Stability against breakup of charges (+3, −2, +2, −3) of masses (∞, 10, 1, 1)

Four point charges move in continuous three-dimensional space, with H = Σ pᵢ²/2mᵢ + Σᵢ<ⱼ qᵢqⱼ/rᵢⱼ and ħ = 1. Particles 1 to 4 have charges +3, −2, +2, −3 and masses ∞, 10, 1, 1. E is the bottom of the spectrum. Labels such as 12 name groups of particles. Is there a bound state, and by how much?

All bounds are rounded outwards (lower ones down, upper ones up), with T and the required −V rounded up. Percentages come from the printed numbers and, except the first trial function's, are rounded down.

By the HVZ theorem the continuum starts at the lowest breakup into two fragments. A trial energy proves binding only against lower bounds on those. A fragment with no attraction counts as 0, and a pair with attraction −g/r and ν = 1/mᵢ + 1/mⱼ has −g²/(2ν). Triples are bounded below by a verified local energy (Barta) or by their pairs. Upper bounds come from Gaussians or from their own breakups. Rounded outwards:
12: g = 6, ν = 0.1, energy −180
14: g = 9, ν = 1, energy −40.5
23: g = 4, ν = 1.1, energy [−7.273, −7.272]
34: g = 6, ν = 2, energy −9
123: [−180.210, −180.000], not shown to be below its pair 12
124: [−184.985, −184.636], at least 2.5% below its pair 12
134: [−40.558, −40.500], not shown to be below its pair 14
234: [−9.023, −9.000], not shown to be below its pair 34

The breakups are:
fragments | their charges | energy
12 + 34 | +1, −1 | −189
124 + 3 | −2, +2 | [−184.985, −184.636]
123 + 4 | +3, −3 | [−180.210, −180.000]
14 + 23 | 0, 0 | [−47.773, −47.772]
134 + 2 | +2, −2 | [−40.558, −40.500]
234 + 1 | −3, +3 | [−9.023, −9.000]
13 + 24 | +5, −5 | 0
The lowest is 12 + 34. If the lowest breakup has oppositely charged fragments, their 1/r tail binds them. So it's enough to get below the breakups whose fragments aren't oppositely charged, which lie at or above −47.773 (14 + 23). The fragments 12 + 34 already do, so the system is bound whatever a trial function gives.

A first trial function is exp(−Σ aᵢⱼrᵢⱼ²), with a₁₂ = 1000, a₁₄ = 1.6, a₂₃ = 0.47, a₃₄ = 1.9 and the rest zero. Its kinetic energy is (3/2)Σaν ≈ (3/2)(1000 × 0.1 + 1.6 × 1 + 0.47 × 1.1 + 1.9 × 2) ≈ 158.9. Each ⟨1/r⟩ is √(8/(πΩ)), where Ω is the pair's resistance in a network of conductances aᵢⱼ: Ω₁₂ = 9.997×10⁻⁴, Ω₁₃ = 0.7472, Ω₁₄ = 0.5059, Ω₂₃ = 0.7475, Ω₂₄ = 0.5065, Ω₃₄ = 0.4419. The potential energy is −6 × 50.47 + 6 × 1.846 − 9 × 2.244 − 4 × 1.846 + 6 × 2.242 − 6 × 2.401 ≈ −320.3. The total, about −161.4, is 15% short of −189.000.

Sums of such Gaussians, with every aᵢⱼ locally optimized as a random search adds terms, under a growing cap on their widths, give in ball arithmetic the upper bounds U. Margins are relative, and rounded down.
Gaussians | U | margin below −189.000 | seconds
1 | −161.4 | −14.7% | 0.02
3 | −187.5 | −0.794% | 0.08
8 | −189.7 | 0.370% | 0.3
20 | −190.576 | 0.833% | 0.9
60 | −190.757 | 0.929% | 2.4
200 | −190.772 | 0.937% | 11

U first passes −189.000 with eight Gaussians. The system is bound, by at least 1.77. A separate splitting of H into triples gives E ≥ −191.57, so the binding energy is at most 2.57.

In the last trial state (⟨1/r⟩ is rounded so as to raise the energy, and ⟨r⟩ is uncertified):
pairs | qᵢqⱼ | ⟨1/r⟩ | ⟨r⟩ | ⟨r⟩ of the pair alone
12 | −6 | 59.957 | 0.0250 | 0.0250
13 | +6 | 1.8574 | 0.700 | –
14 | −9 | 2.8635 | 0.539 | 0.167
23 | −4 | 1.8574 | 0.701 | 0.413
24 | +6 | 2.8353 | 0.540 | –
34 | −6 | 2.7923 | 0.542 | 0.500
Its potential energy is thus V ≤ −381.54, and its kinetic energy is found to be T ≤ 1797.7/m₂ + 4.1553/m₃ + 6.8532/m₄. For other masses the same state, best dilated, gives E ≤ −V²/(4T). That proves binding if it's below each breakup whose fragments don't have opposite charges, since a 1/r tail binds any that do. For example:
change | T | E ≤ | those breakups ≥ | verdict
m₂ × 0.5 | 370.55 | −98.21 | −47.17 (14 + 23) | bound
m₂ × 0.9 | 210.76 | −172.67 | −47.70 (14 + 23) | bound
m₂ × 1.1 | 174.44 | −208.62 | −47.84 (14 + 23) | bound
m₂ × 2 | 100.90 | −360.68 | −48.12 (14 + 23) | bound
m₃ × 0.5 | 194.94 | −186.68 | −44.31 (14 + 23) | bound
m₃ × 0.9 | 191.25 | −190.29 | −47.11 (14 + 23) | bound
m₃ × 1.1 | 190.41 | −191.13 | −48.43 (14 + 23) | bound
m₃ × 2 | 188.71 | −192.85 | −53.84 (14 + 23) | bound
m₄ × 0.5 | 197.64 | −184.13 | −27.53 (14 + 23) | bound
m₄ × 0.9 | 191.54 | −190.00 | −43.73 (14 + 23) | bound
m₄ × 1.1 | 190.16 | −191.38 | −51.83 (14 + 23) | bound
m₄ × 2 | 187.36 | −194.24 | −88.28 (14 + 23) | bound
At the original masses it's enough that −V ≥ 379.78 > √(4 × 190.78 × 189.000). The repulsions add up to at most 28.16 and can only raise thresholds, so they could all be 6.2% stronger.